Moment bounds for a ligand-bridged pair of ions of spin 1/2 and 3/2

The cluster has five orbitals and six electrons, with model parameters in eV:
- ion A: orbital d₁ at ε = −1; U = 6
- ligand L: orbital p at ε = −3; U = 3
- ion B: orbitals d₁, d₂ and d₃ at ε = −9; U = 6, J = 1
Each atom has Σ εᵢnᵢ + U Σ nᵢ↑nᵢ↓, plus Kanamori's (U − 5J/2)nᵢnⱼ − 2J Sᵢ·Sⱼ + J(c†ᵢ↑c†ᵢ↓cⱼ↓cⱼ↑ + h.c.) for each pair of its orbitals. The hopping −t Σσ (c†ᵢσ cⱼσ + h.c.) has t = 1.2 for A(d₁)–L(p) and B(d₁)–L(p).

E(S) is this finite model's lowest energy with total spin S, measured from −22 eV, the rounded minimum without hopping. Do high-degree operators on single atoms or bilinears between atoms give the better lower bound?

Bounds are rounded outwards (lower ones down, upper ones up). Gaps and percentages come from the printed numbers, and those marked ≤ are rounded up.

Writing n(s) for n electrons with spin s, the interacting atoms have these lowest energies at and near their fillings:
- A: 0(0) at 0; 1(1/2) at −1; 2(0) at 4
- L: 0(0) at 0; 1(1/2) at −3; 2(0) at −3
- B: 2(0) at −13; 2(1) at −15; 3(1/2) at −15; 3(3/2) at −18; 4(0) at −11; 4(1) at −13

Without hopping, a lowest state has 1(1/2) on A, 2(0) on L and 3(3/2) on B, at −1 − 3 − 18. With it, numerical eigenvectors give E(0) ≤ 2.1285, E(1) ≤ −0.57514 and E(2) ≤ −0.52158. For certified lower bounds we minimize ⟨H⟩ over symmetric moments that make ⟨X†Y⟩ positive semidefinite for X and Y in one list for the whole cluster, in a state annihilated by Σnᵢ − 6, by the total Sᶻ − S and S⁺, and by operators that lead to an impossible sector. The list always has 1, c, c† and the bilinears within each atom.

One route adds the bilinears between atoms, which gives the D, Q and G conditions. The other makes each interacting atom's density matrix positive, and adds the spin-½ parts of its cubic operators c†cc and quintic ones c†c†ccc, with adjoints, in which just one orbital, a hopping one, appears an odd number of times. For example, with B's orbitals numbered in order, the commutator of c₁↑ with that atom's energy is −9c₁↑ + 6n₁↓c₁↑ + 3n₂↑c₁↑ + 4n₂↓c₁↑ − S⁻₂c₁↓ + c†₁↓c₂↓c₂↑ + 3n₃↑c₁↑ + 4n₃↓c₁↑ − S⁻₃c₁↓ + c†₁↓c₃↓c₃↑. Spin dressing adds Sᶻc↑ + S⁻c↓, with an ion's spin and another atom's hopping electron.

constraints | moments for each S | seconds | E(1) ≥ | E(2) ≥ | gap/|E(1)|
atomic density matrices | 97, 97 | 0.4 | −0.887 | −0.52160 | 54%
those + cubic | 139, 139 | 0.4 | −0.5921 | −0.52160 | 2.9%
those + cubic + quintic | 219, 219 | 0.8 | −0.5911 | −0.52160 | 2.8%
DQG | 119, 119 | 0.2 | −0.57515 | −0.52159 | ≤0.01%
DQG + atomic density matrices | 157, 157 | 0.3 | −0.57515 | −0.52159 | ≤0.01%
both routes | 255, 255 | 0.9 | −0.57515 | −0.52159 | ≤0.01%
both + spin dressing | 384, 384 | 1.5 | −0.57515 | −0.52159 | ≤0.01%

For the triplet, which hopping takes down to −0.575 eV, DQG ends within 0.01 meV, while the atomic route leaves 15.96 meV. The trial states put the quintet 53.56 meV above the triplet, and the table proves at least 53.55 meV. These are some uncertified optimal moments for S = 1, each rounded on its own, where a hop is Σσ (c†c + h.c.).

mean of | first row | with cubic | DQG | last row | trial state, symmetrized
electrons in A(d₁) | 1.000 | 1.048 | 1.052 | 1.052 | 1.052
electrons in L(p) | 1.836 | 1.884 | 1.893 | 1.893 | 1.893
electrons in B(d₁) | 1.003 | 1.068 | 1.056 | 1.056 | 1.056
electrons in B(d₂) | 1.081 | 1.000 | 1.000 | 1.000 | 1.000
spin squared on A | 0.750 | 0.709 | 0.707 | 0.707 | 0.707
spin squared on B | 3.434 | 3.623 | 3.647 | 3.647 | 3.647
hop A(d₁)–L(p) | 0.731 | 0.512 | 0.479 | 0.479 | 0.479
hop L(p)–B(d₁) | 0.715 | 0.492 | 0.477 | 0.477 | 0.477
spin product of A and B | −1.039 | −1.141 | −1.152 | −1.152 | −1.152

Scaling every hopping changes the comparison as follows, leaving out S = 2 (within 1 meV throughout).

S | factor | E(S) ≤ | with cubic | gap | DQG | gap
1 | 0.25 | −0.035999 | −0.036087 | 0.24% | −0.036001 | ≤0.01%
1 | 0.5 | −0.14398 | −0.1453 | 0.92% | −0.14399 | ≤0.01%
1 | 2 | −2.26283 | −2.3530 | 4.0% | −2.26284 | ≤0.01%
1 | 4 | −7.76165 | −7.871 | 1.4% | −7.76166 | ≤0.01%